Classical Heisenberg spins on the checkerboard lattice, with J₁, J₂, J₃, J₅ and J₅′

The infinite checkerboard lattice consists of the integer points (x, y) with x + y odd, with metric R² = x² + y². Only symmetries that also keep the grid of points with x and y both even count. Each site has a classical unit vector S in three dimensions, and H = Σ J Sᵢ·Sⱼ, counting each pair once, with couplings labelled by symmetry class.

class | R² | example | pairs per site
1 | 2 | (1,0) to (0,1) | 2
2 | 4 | (−1,0) to (1,0) | 1
3 | 8 | (−1,0) to (1,2) | 2
5 | 16 | (−3,0) to (1,0) | 1
5′ | 16 | (0,1) to (4,1) | 1

Bound the ground-state energy per site, E₀, for (J₁, J₂, J₃, J₅, J₅′) = (4, 2, −1, 1, 1), (4, 3, 4, −1, 3), (−20, −5, 5, −7, 5) and (−20, 12, 3, −9, 13).

Decimal bounds are rounded outwards (lower ones down, upper ones up). Gaps come from the printed bounds.

The Luttinger–Tisza method relaxes |S| = 1 on every site to ⟨|S|²⟩ = 1 on average. The energy is then a quadratic form in Fourier modes, so E₀ ≥ min λ(k), where λ is the lowest eigenvalue of Λ = ½ Σ J e^(ik·r), summed over the separations r from one sublattice to another. Here k·r = ux + vy, and the sublattices are those of (0,1) and (1,0). The nonzero upper entries are
Λ₁₁ = J₂ cos 2v + 2J₃ cos 2u cos 2v + J₅ cos 4v + J₅′ cos 4u
Λ₁₂ = 2J₁ cos u cos v
Λ₂₂ = J₂ cos 2u + 2J₃ cos 2u cos 2v + J₅ cos 4u + J₅′ cos 4v

Symmetric points of the zone, with some exact eigenvalues, are:
k₁ = (0°, 0°): J₂ + 2J₃ + J₅ + J₅′ − 2J₁, 2J₁ + J₂ + 2J₃ + J₅ + J₅′
k₂ = (90°, 0°): J₅ + J₅′ − J₂ − 2J₃, J₂ − 2J₃ + J₅ + J₅′
k₃ = (90°, 90°): 2J₃ + J₅ + J₅′ − J₂ (×2)

For (4, 2, −1, 1, 1), in terms of each class's mean C = ⟨Sᵢ·Sⱼ⟩, the energy per site is E = 8C₁ + 2C₂ − 2C₃ + C₅ + C₅′ ≥ −14. A squared sum of the spins a, b, c, … of a cluster is never negative, and averaging it over the cluster's symmetry images constrains these means. Brackets give the classes of its pairs. Elaborate squares can do better than simple ones, but are listed only where they match the best bound from λ.
On the straight row a (−1,0), b (1,0), c (3,0) [ab, bc in class 2; ac in 5], L₁ = ⟨|a − b + c|²⟩ = 3 − 4C₂ + 2C₅ ≥ 0.
On the square a (0,−1), b (−1,0), c (1,0), d (0,1) [ab, ac, bd, cd in 1; ad, bc in 2], ⟨|a + b + c + d|²⟩ = 4 + 8C₁ + 4C₂, so L₂ = 1 + 2C₁ + C₂ ≥ 0.
On the square a (1,−2), b (−1,0), c (3,0), d (1,2) [ab, ac, bd, cd in 3; bc in 5; ad in 5′], ⟨|a − b − c + d|²⟩ = 4 − 8C₃ + 2C₅ + 2C₅′, so L₃ = 2 − 4C₃ + C₅ + C₅′ ≥ 0.
On a (1,0), b (3,0), c (0,1), d (0,3) [ac in 1; ab, cd in 2; ad, bc in a further class 4, with R² = 10; bd in a further class 6, with R² = 18], ⟨|2a − b + 2c − d|²⟩ = 10 + 8C₁ − 8C₂ − 8C₄ + 2C₆, so 5 + 4C₁ − 4C₂ − 4C₄ + C₆ ≥ 0. On a (1,0), b (0,1), c (4,1), d (1,4) [ab in 1; ac, bd in 4; ad, bc in 5′; cd in 6], ⟨|2a + 2b + c + d|²⟩ = 10 + 8C₁ + 8C₅′ + 8C₄ + 2C₆, so 5 + 4C₁ + 4C₅′ + 4C₄ + C₆ ≥ 0. On a (1,0), b (3,0), c (0,1), d (4,1), e (1,2), f (3,2) [ac, bd, ce, df in 1; ab, ef in 2; ae, bf in a further class 2′, with R² = 4; af, be in 3; ad, bc, cf, de in 4; cd in 5′], ⟨|a + b + 3c + 3d + e + f|²⟩ = 22 + 24C₁ + 4C₂ + 4C₃ + 18C₅′ + 4C₂′ + 24C₄, so 11 + 12C₁ + 2C₂ + 2C₃ + 9C₅′ + 2C₂′ + 12C₄ ≥ 0. On a (−2,−1), b (2,−1), c (−1,0), d (1,0), e (0,1), f (−1,2), g (1,2) [ac, bd, ce, de, ef, eg in 1; cd, fg in 2; cf, dg in 2′; ae, be, cg, df in 3; ad, af, bc, bg in 4; ab in 5′; ag, bf in 6], ⟨|2a + 2b + c + d − e − f − g|²⟩ = 13 + 8C₁ + 4C₂ − 12C₃ + 8C₅′ − 4C₂′ − 8C₆ ≥ 0. Adding these four with weights 7, 1, 2 and 1 cancels C₂′, C₄ and C₆ and leaves L₄ = 75 + 64C₁ − 20C₂ − 8C₃ + 30C₅′ ≥ 0. So E + 13/2 = (15/56)L₁ + (24/7)L₂ + (13/28)L₃ + (1/56)L₄ ≥ 0.
In floating point, λ = −6, 2, −2 at the symmetric points. The least found is −13/2, at k = (30°, 30°).
Coplanar spins at azimuth k·r + φ on the site at r (one φ for each sublattice), with k = (30°, 30°), φ = (0°, 180°), all at polar angle 90° (as whenever none is given), have C = (−3/4, 1/2, 1/4, −1/2, −1/2) and E = −13/2. So E₀ = −13/2. Relative to the size of the upper bound, the gaps were 115% (bonds) and 0 (squares). The lower bound used only ⟨|S|²⟩ = 1, so it holds for every mode. The uniform mode has eigenvalue 10, so at magnetization M, E ≥ −13/2 + (33/2)M², and a field h ≥ 33, which adds −hM, saturates the spins.

For (4, 3, 4, −1, 3), E = 8C₁ + 3C₂ + 8C₃ − C₅ + 3C₅′ ≥ −23.
On the sites of L₃, ⟨|a + b + c + d|²⟩ = 4 + 8C₃ + 2C₅ + 2C₅′, so L₅ = 2 + 4C₃ + C₅ + C₅′ ≥ 0.
On a (1,−2), b (−1,0), c (3,0), d (0,1), e (1,2) [bd, de in 1; ab, ac, be, ce in 3; ad, cd in 4; bc in 5; ae in 5′], ⟨|a + 2b − c + d + e|²⟩ = 8 + 6C₁ + 4C₃ − 4C₅ + 2C₅′, so L₆ = 4 + 3C₁ + 2C₃ − 2C₅ + C₅′ ≥ 0.
On (0,−1), (−2,1), (2,1) [ab, ac in 3; bc in 5′], L₇ = ⟨|a + b + c|²⟩ = 3 + 4C₃ + 2C₅′ ≥ 0. So E + 31/3 = 3L₂ + L₅ + (2/3)L₆ + (2/3)L₇ + (2/3)(1 − C₅) ≥ 0.
Here λ = 5, −9, 7 at the symmetric points. The least found is −29/3, at k = (90°, 24.1°). A grid of N steps along each reciprocal period misses at most B(2π/N)²/8, where B sums bounds on Λ's second derivatives in those phases. With B = 44, the grids N = 8, 64, 8192 (refined only where needed, in interval arithmetic) have the least λ = −9.6569, −9.6604, −9.66667, and so prove E₀ ≥ −13.1, −9.714, −9.6667. The eigenvector there would need |S|² = (0, 2) on the sublattices.
Coplanar spins with k = (71.5°, 0°), φ = (0°, 180°) have C = (−0.31730, 0.10068, −0.79864, 0.63782, 0.63782) and E ≤ −7.3498. Noncoplanar spins, optimized in the 36-site cell with periods (6,6), (6,−6) (directions not listed), have C = (0, −1, −1/2, 1, −1/2) and E = −19/2. So −9.6667 ≤ E₀ ≤ −19/2. The gaps were 142% (bonds), 8.8% (squares) and 1.8% (Luttinger–Tisza).

For (−20, −5, 5, −7, 5), E = −40C₁ − 5C₂ + 10C₃ − 7C₅ + 5C₅′ ≥ −67.
On a (−1,0), b (1,0), c (−2,1), d (0,1), e (1,2) [ac, ad, bd, de in 1; ab in 2; be, cd in 2′; ae in 3; bc, ce in 4], ⟨|b + c + d − 2a − e|²⟩ = 8 − 8C₁ − 4C₂ + 4C₃, so L₈ = 2 − 2C₁ − C₂ + C₃ ≥ 0.
On a (0,−1), b (−1,0), c (1,0), d (−2,1), e (2,1), f (0,3) [ab, ac, bd, ce in 1; bc in 2; ad, ae, df, ef in 3; be, bf, cd, cf in 4; af in 5; de in 5′], ⟨|a − b − c + d + e − f|²⟩ = 6 − 8C₁ + 2C₂ − 2C₅ + 2C₅′, so L₉ = 3 − 4C₁ + C₂ − C₅ + C₅′ ≥ 0. So E + 37 = 10L₈ + 5L₉ + 2(1 − C₅) ≥ 0.
Here λ = −37, −17, 13 at the symmetric points. The least found is −37, at k₁.
Collinear spins with k = (0°, 0°), φ = (0°, 0°) have C = (1, 1, 1, 1, 1) and E = −37. So E₀ = −37. The gaps were 81% (bonds) and 0 (squares).

For (−20, 12, 3, −9, 13), E = −40C₁ + 12C₂ + 6C₃ − 9C₅ + 13C₅′ ≥ −80.
On the sites of L₂, ⟨|b + c − a − d|²⟩ = 4 − 8C₁ + 4C₂, so L₁₀ = 1 − 2C₁ + C₂ ≥ 0. So E + 71/2 = (3/2)L₇ + 8L₉ + 4L₁₀ + (1 − C₅) + 2(1 + C₅′) ≥ 0.
Here λ = −18, −14, −2 at the symmetric points. The least found is −34.3462, at k = (90°, 41.7°). With B = 136, the grids N = 8, 64, 8192 have the least λ = −34, −34.3383, −34.34615, and so prove E₀ ≥ −44.5, −34.51, −34.3462. The eigenvector there would need |S|² = (0, 2) on the sublattices.
Coplanar spins with k = (36.7°, 36.7°), φ = (0°, 0°) have C = (0.642844, 0.285688, 0.081618, −0.836764, −0.836764) and E ≤ −25.1428. Coplanar spins, optimized in the 32-site cell with periods (8,0), (0,8) (directions not listed), have C = (0, −1, 0, 1, −1) and E = −34. So −34.3462 ≤ E₀ ≤ −34. The gaps were 135% (bonds), 4.4% (squares) and 1.0% (Luttinger–Tisza).